A wire with eight sharp bends

A hard-walled strip of width 1 has mitred corners. Its centre line comes from infinity, turns 105° left at A, runs 2, turns 30° right at B, runs 3.5, turns 120° right at C, runs 2, turns 75° left at D, runs 3, turns 60° left at E, runs 1, turns 90° right at F, runs 2, turns 120° left at G, runs 1.5, turns 60° right at H, and goes on for ever. Bound the eigenvalues λₙ of −∇² below the continuum's edge π².

Bounds are rounded outwards (lower ones down, upper ones up). Gaps and binding energies come from the printed numbers.

A 60° sector of radius 2 fits into the outer corner at C, out to the inner corner. The first zero of J₃ is below 6.381, so λ₁ ≤ (6.381/2)² ≤ 10.18, too high to show binding.

Let the two leads start 1/4 beyond the first and last inner corners. Cut each lead off. A hard wall at the cut raises the levels. A Robin wall with the coefficient κ = √(t − ε), where t is that lead's threshold, can only lower any level that lies below the energy ε. With ε at the edge, finite elements (Lehmann–Goerisch from below, Ritz from above) bracket the count:

lead kept, in widths | Robin levels ≥ | hard levels ≤ | count | time
0 | 7.705, 7.880, 8.172, 9.197, 9.897 | 7.844, 7.883, 9.275, 9.446, 9.921 | 4 | 0.7 s
1/2 | 7.758, 7.879, 8.477, 9.215, 9.895 | 7.793, 7.882, 8.861, 9.251, 9.913 | 4 | 0.7 s
3/2 | 7.774, 7.880, 8.618, 9.228, 9.895 | 7.778, 7.882, 8.662, 9.237, 9.908 | 4 | 0.8 s

Putting ε at each level gives the lower bounds below, and trial tails that decay at the rate κ give the upper ones. Binding is the edge minus the upper bound.

n | κ | lower | upper | binding/edge | gap/binding
1 | 1.446 | 7.77540 | 7.77636 | 21.2% | 0.046%
2 | 1.409 | 7.8804 | 7.8817 | 20.1% | 0.065%
3 | 1.108 | 8.6394 | 8.6408 | 12.5% | 0.11%
4 | 0.7978 | 9.23256 | 9.23275 | 6.45% | 0.030%

So exactly four levels lie below the edge. By the same method, a lone bend has its lowest level in [9.8597, 9.8599] at 30°, [9.7195, 9.7199] at 60°, [9.5159, 9.5166] at 75°, [9.1690, 9.1702] at 90°, [8.6429, 8.6454] at 105° and [7.9131, 7.9186] at 120°. So by the upper bounds λ₁ binds 1.07 times as strongly as the sharpest bend alone. The table gives the trial probabilities (uncertified).

n | AB | BC | CD | DE | EF | FG | GH | both ends
1 | <0.1% | <0.1% | <0.1% | 0.6% | 3.5% | 48.9% | 43.7% | 3.3%
2 | <0.1% | 47.8% | 50.4% | 1.8% | <0.1% | <0.1% | <0.1% | <0.1%
3 | 49.2% | 1.1% | <0.1% | <0.1% | <0.1% | <0.1% | <0.1% | 49.7%
4 | <0.1% | 0.2% | 0.6% | 27.2% | 39.2% | 21.8% | 7.9% | 3.1%